An infinite buckled honeycomb sheet of PbSi, with a cell of 8 bohr and model ions

The sheet has two axes of 8 bohr at 120°, and each cell holds Pb at (1/3, 2/3, 0.75) and Si at (2/3, 1/3, −0.75), given as two fractions of those axes and a height z in bohr. The atoms are clamped model ions, with Z = 4, r_c = 1.15 for Pb, and Z = 4, r_c = 1 for Si. They repel as point charges, and attract an electron by −Z[erf(2r/r_c + 2) + erf(2r/r_c − 2)]/2r. Electrons, N = 8 per cell, move in all of three-dimensional space with kinetic energy p²/2 and repulsion 1/r (atomic units). Bound the ground-state energy per cell, e, in the limit of large periodic supercells. Then do the same for a second geometry (checkerboard sheet), with N = 8. That sheet has two perpendicular axes of 7 bohr, and each cell holds Pb at (0, 0, 0) and Si at (1/2, 1/2, 0), given as two fractions of those axes and a height z in bohr.

Bounds are rounded outwards (lower ones down, upper ones up). Gaps, percentages and bounds on energy differences come from the printed numbers.

From below. Replace the repulsion by erf(r/s)/r with s = 2, which is smaller and has a positive Fourier transform. Its energy then lies above its tangent at any reference charge (Onsager). Neutralize each ion by Gaussian clouds ∝ exp(−r²/w²), with the charges Pb 2.2 (w = 2.3) + 1.8 (w = 2.4); Si 4 (w = 2). The electrons become independent, and a cloud of charge q adds q erf(r/√(w² + s²))/r to its ion's potential, which makes it short-ranged:

r | 0.6 | 1 | 2 | 4 | 6
Pb | 0.86 | −0.0096 | −0.68 | −0.066 | −0.0040
Si | 0.71 | −0.47 | −0.63 | −0.046 | −0.0018

The constants per cell are −N/(s√π) = −2.257 for the electrons' self-energy, −4.937 for the clouds', and 0.639 from the leftover repulsions Σqq′ erfc(d/√(w² + w′² + s²))/d between sites at distance d. They come from these pairs, at unrounded d:

pair | d | number per cell | energy
Pb–Si | 4.856 | 3 | 0.609
Pb–Pb | 8.000 | 3 | 0.021
Si–Si | 8.000 | 3 | 0.007
Pb–Si | 9.359 | 3 | 0.002
others | – | – | 2×10⁻⁵

Neumann walls can only lower the levels, so cut space at a centred slab of thickness 14. Outside it the potential exceeds −0.0028, so nothing there lies below the Fermi level, −0.0995. Each screened ion's potential is negative from the walls on, so adding its mirror images lowers the potential inside and makes it periodic. Those bands are certified with 1498 cosine and plane waves, where a Schur complement for the others costs 0.0013, and on 100 k-points, where concavity in k costs 0.011. With both allowances they sum to at least −2.168, and the occupied ones, with all but the farthest waves' part of that complement, are:

band | near k = 0 | sampled range | electrons | energy
1 | −0.486 | −0.486 to −0.420 | 2 | −0.896
2 | −0.197 | −0.348 to −0.197 | 2 | −0.603
3 | −0.144 | −0.236 to −0.144 | 2 | −0.387
4 | −0.144 | −0.162 to −0.099 | 2 | −0.271
The energies total −2.157. Concavity, the farthest waves and rounding take off another 0.011.

From above. Take Bloch orbitals that vanish on the walls (1389 waves, periodic parts frozen around each of 36 k-points). Confining the electric field to the slab can only raise its energy (Thomson), which bounds the electrostatics by an Ewald sum over mirror images, whose cores only repel. The freezing damps exchange at separation r by no more than a factor 1 − (r/22)², and what lies beyond is negative and dropped.

trial state | kinetic | ions and Hartree ≤ | exchange ≤ | e ≤ | time
unpolarized | 2.351 | −7.476 | −1.804 | −6.92 | 11 s

The lower bound depends on the clouds as follows, each with its own s. The sums list the three constants in the order above, and gaps are relative to the trial state's exchange energy.

clouds | s | constants + bands | e ≥ | gap to −6.92, over 1.804 | time
points (w = 0) | 2.7 | −1.672 − 6.687 + 0.109 − 1.341 | −9.60 | 149% | 6 s
Pb 4 (w = 2.3); Si 4 (w = 2) | 2 | −2.257 − 4.970 + 0.615 − 2.112 | −8.73 | 100% | 6 s
Pb 2.2 (w = 2.3) + 1.8 (w = 2.4); Si 4 (w = 2) | 2 | −2.257 − 4.937 + 0.639 − 2.168 | −8.73 | 100% | 6 s

At fixed clouds, s trades two losses, measured here in the best trial state: the dropped repulsion erfc(r/s)/r, mirror images included, and the energy of the density's fluctuations about its mean.

s | dropped repulsion | fluctuations | constants + bands | e ≥
0.9 | 0.158 | 3.35 | −5.015 − 5.668 + 0.328 − 0.449 | −10.81
1.4 | 0.390 | 1.70 | −3.224 − 5.368 + 0.433 − 0.946 | −9.11
2 | 0.811 | 0.921 | −2.257 − 4.937 + 0.639 − 2.168 | −8.73
2.5 | 1.27 | 0.610 | −1.805 − 4.565 + 0.885 − 3.443 | −8.93
3 | 1.81 | 0.429 | −1.505 − 4.208 + 1.207 − 4.870 | −9.38

The walls can also be moved in. The spreads are the electrons' uncertified rms z.

slab | potential outside ≥ | e ≥ (Neumann) | spread | e ≤ (Dirichlet) | spread
9 | −0.100 | −8.80 | 1.71 | −6.82 | 1.57
12 | −0.013 | −8.73 | 1.67 | −6.91 | 1.70
14 | −0.0028 | −8.73 | 1.66 | −6.92 | 1.73

So −8.73 ≤ e ≤ −6.92, a gap of 0.226 per electron. Per cell it is 100% of the trial exchange energy and 26% of the upper bound's size. Narrowing the slab to 9 costs 0.07 below and 0.10 above. At s = 2 the two losses make up 44.8% and 50.9% of the gap, and the band sum's allowances 0.7%, which leaves 3.6% for the rest.

The second sheet. With s = 1.9 and the clouds Pb 4 (w = 2.3); Si 4 (w = 2), the pair terms include 0.663 from 4 Pb–Si at 4.950, 0.039 from 2 Pb–Pb at 7.000 and 0.017 from 2 Si–Si at 7.000. In a slab of 12, the floor outside is −0.0045 and the bands fill to −0.0823:

band | parity | near k = 0 | sampled range | electrons | energy
1 | even in z | −0.493 | −0.493 to −0.365 | 2 | −0.874
2 | even in z | −0.156 | −0.359 to −0.156 | 2 | −0.581
3 | even in z | −0.142 | −0.269 to −0.074 | 1.84 | −0.323
4 | even in z | −0.069 | −0.235 to 0.017 | 0.64 | −0.098
5 | odd in z | −0.166 | −0.166 to −0.028 | 1.52 | −0.185
The energies total −2.061. Concavity, the farthest waves and rounding take off another 0.016.

trial state | kinetic | ions and Hartree ≤ | exchange ≤ | e ≤ | time
unpolarized | 2.410 | −7.485 | −1.797 | −6.87 | 10 s

clouds | s | constants + bands | e ≥ | gap to −6.87, over 1.797 | time
points (w = 0) | 2.7 | −1.672 − 6.687 + 0.125 − 1.473 | −9.71 | 158% | 1 s
Pb 4 (w = 2.3); Si 4 (w = 2) | 1.9 | −2.376 − 5.046 + 0.720 − 2.077 | −8.78 | 106% | 1 s

s | dropped repulsion | fluctuations | constants + bands | e ≥
0.85 | 0.146 | 3.64 | −5.310 − 5.742 + 0.367 − 0.432 | −11.12
1.3 | 0.357 | 1.93 | −3.472 − 5.477 + 0.476 − 0.856 | −9.33
1.9 | 0.799 | 1.03 | −2.376 − 5.046 + 0.720 − 2.077 | −8.78
2.4 | 1.31 | 0.675 | −1.881 − 4.667 + 1.023 − 3.471 | −9.00
2.8 | 1.79 | 0.509 | −1.612 − 4.371 + 1.336 − 4.741 | −9.39

slab | potential outside ≥ | e ≥ (Neumann) | spread | e ≤ (Dirichlet) | spread
7 | −0.20 | −9.08 | some at the floor | −6.58 | 1.28
10 | −0.023 | −8.80 | 1.55 | −6.84 | 1.53
12 | −0.0045 | −8.78 | 1.54 | −6.87 | 1.59

So −8.78 ≤ e ≤ −6.87, a gap of 0.239 per electron. Per formula unit, the second energy minus the first lies between −1.86 and 1.86, though the upper bounds alone differ by 0.05.